Finite-size gap criteria for an anisotropic spin-½ ladder with an exact ground state

On an infinite chain with the rung singlet |s⟩ and the rung triplets |+⟩, |0⟩, |−⟩, Ω has amplitudes ⋯A(s₁)A(s₂)⋯, where
A(s) = [[1,0], [0,1]]
A(+) = [[0,2], [0,0]]
A(0) = [[3,0], [0,−3]]
A(−) = [[0,0], [−1,0]]
In H = Σhᵢ, each h projects 2 adjacent sites on the kernel of their density matrix in Ω. Bound the bulk gap Δ.

All bounds are rounded outwards (lower ones down, upper ones up). The percentage width comes from the printed bounds, as does the factor after “at least”, which is rounded down.

The entries of A(s₁)A(s₂) give the 2-site states that occur in Ω:
(1,1): |ss⟩ + 3|s0⟩ − 2|+−⟩ + 3|0s⟩ + 9|00⟩
(1,2): 2|s+⟩ + 2|+s⟩ − 6|+0⟩ + 6|0+⟩
(2,1): −|s−⟩ + 3|0−⟩ − |−s⟩ − 3|−0⟩
(2,2): |ss⟩ − 3|s0⟩ − 3|0s⟩ + 9|00⟩ − 2|−+⟩
They span 4 of 16 dimensions. Products of length 1 span all 2×2 matrices and 2 sites have exactly 4 zero-energy states. So on any longer stretch those differ only by their end indices, and Ω is the infinite chain's only one. The range of h is the orthogonal complement, spanned by these orthogonal vectors (squared norms in brackets):
φ₁ = |++⟩ (1)
φ₂ = |−−⟩ (1)
φ₃ = |s0⟩ − |0s⟩ (2); φ₄ = 2|ss⟩ + |+−⟩ + |−+⟩ (6); φ₅ = |s0⟩ + 3|+−⟩ + |0s⟩ − 3|−+⟩ (20); φ₆ = 3|ss⟩ − 3|+−⟩ − |00⟩ − 3|−+⟩ (28)
φ₇ = |s+⟩ − |+s⟩ (2); φ₈ = |+0⟩ + |0+⟩ (2); φ₉ = 3|s+⟩ + 3|+s⟩ + |+0⟩ − |0+⟩ (20)
φ₁₀ = |s−⟩ − |−s⟩ (2); φ₁₁ = |0−⟩ + |−0⟩ (2); φ₁₂ = 3|s−⟩ + |0−⟩ + 3|−s⟩ − |−0⟩ (20)

H² is H plus anticommutators, and only those of overlapping terms can be negative. Projectors obey {h₁,h₂} ≥ −c(h₁ + h₂), where c² is the largest eigenvalue x < 1 of h₁h₂. Its distinct blocks with such an x above 0, with the inner products of the unnormalized vectors:
On the 20 states connected to |sss⟩ h₁ and h₂ have ranks 14 and 14; (25x − 4)(1225x − 324)(x − 1)¹⁰(275625x² − 113800x + 11664) = 0; x = 324/1225
On the 15 states connected to |ss+⟩ h₁ and h₂ have ranks 11 and 11; (25x − 4)(x − 1)⁸(275625x² − 113800x + 11664) = 0; x = 0.224
φ₁|s⟩, φ₁|0⟩, φ₇|+⟩, φ₈|+⟩, φ₉|+⟩ against |s⟩φ₁, |0⟩φ₁, |+⟩φ₇, |+⟩φ₈, |+⟩φ₉: [[0,0,−1,0,3], [0,0,0,1,1], [1,0,−1,0,−3], [0,1,0,1,−1], [3,−1,3,1,8]]; (25x − 4)(x − 1)⁴ = 0; x = 4/25
So c ≤ 18/35: H² ≥ (1 − 2c)H has coefficient −1/35 and fails.

Finite-size criteria. Let εₘ be the least nonzero level of m consecutive terms. Here ε₅ ≥ 0.1550, so for weights wⱼ the translates of (Σwⱼhⱼ)² sum to at least ε₅(Σwⱼ)²H/5, by Cauchy–Schwarz. That sum counts the products of terms n apart with weight qₙ = Σwⱼwⱼ₊ₙ. Compared with q₁H², it lacks only products of commuting terms, which are ≥ 0, and h² = h bounds its excess.
Knabe's flat weights: w = (1, 1, 1, 1, 1), q = (5, 4, 3, 2, 1), so 4H² + H ≥ (5²/5)·0.1550H, which is empty unless ε₅ > 1/5.
Gosset and Mozgunov's j(m + 1 − j): w = (5, 8, 9, 8, 5), q = (259, 224, 154, 80, 25), so 224H² + 35H ≥ (35²/5)·0.1550H, and Δ ≥ 0.0132.

The transfer map E(X) = ΣA(s)XA(s)ᵀ is [[10,4], [1,10]] on X₁₁,X₂₂ and −8 on X₁₂ (likewise transposed). From (x + 8)²(x − 8)(x − 12) = 0 its top eigenvalue is λ = 12, with left eigenvector L = diag(1, 2) and right R = diag(2, 1). The next in modulus is 8, so the correlation length is 2.47.

Upper bound. Superpose, with phases zˣ = e^(ikx), the states in which site x has B in place of A, where B(s) = 0, B(+) = e₁₁ − e₂₂, B(0) = −4e₂₁, B(−) = 0 in matrix units eᵢⱼ. A term of H feels only the copies with B under it, and each φ with N ≠ 0 contributes:
φ | N = ⟨φ|BA + zAB⟩ | tr(N†LNR)/‖φ‖²
φ₁ | (2−2z)e₁₂ | 8 − 8 cos k
φ₃ | (4−4z)e₂₁ | 64 − 64 cos k
φ₄ | (1−z)e₂₁ | 4/3 − (4/3) cos k
φ₅ | (−1−z)e₂₁ | 2/5 + (2/5) cos k
φ₆ | (9−9z)e₂₁ | 162/7 − (162/7) cos k
φ₇ | (−1+z)e₁₁ + (1−z)e₂₂ | 4 − 4 cos k
φ₈ | (3−5z)e₁₁ + (−5+3z)e₂₂ | 68 − 60 cos k
φ₉ | (6−8z)e₁₁ + (8−6z)e₂₂ | 20 − (96/5) cos k
The sum 19832/105 − (18824/105) cos k, over λ²tr(LR) = 576, is the energy per site: 604/945 at k = π. Copies 0,1,2,3 sites apart overlap by 17/12, −169/144, 169/216, −169/324, and the Fourier sum of all overlaps is the squared norm per site, 203/24. So Δ ≤ 0.0756. The single mode Σₓe^(ikx)(Oₓ − ⟨O⟩)Ω with O = |0⟩⟨s| and k = 0 gives 32/385. Optimizing B on 1, 2, 3, 4 sites (12, 48, 192, 768 parameters, 3 s) gives Δ ≤ 0.0756, 0.0745, 0.0738, 0.0734 at k = 0.

The lower bounds from each length follow, except Knabe's, which is never positive. A semidefinite program also finds a γ for which H² − γH splits into positive m-term pieces and positive distant products, so Δ ≥ γ.
m | largest matrix | εₘ ≥ | Gosset–Mozgunov | unknowns in the program | γ | seconds
2 | 20 | 17/35 | none | 24 | 0.0234 | 0.06
3 | 70 | 0.2913 | none | 425 | 0.0414 | 0.2
4 | 252 | 0.2020 | 1/420 | 6312 | 0.0520 | 50
5 | 924 | 0.1550 | 0.0132 | – | not run | 2

So 0.0520 ≤ Δ ≤ 0.0734, a width of 29% of the upper bound. The level ε₅ exceeds Δ by a factor of at least 2.1.

Multiplying A(s) by t and rebuilding h gives these brackets, from γ on 3 terms and B on 3 sites:
t | correlation length | Δ
1/3 | 4.48 | 0.0243 to 0.0244
1/2 | 3.98 | 0.0251 to 0.0307
1 | 2.47 | 0.0414 to 0.0738
2 | 3.22 | 0.0454 to 0.0463
3 | 4.48 | 0.0243 to 0.0244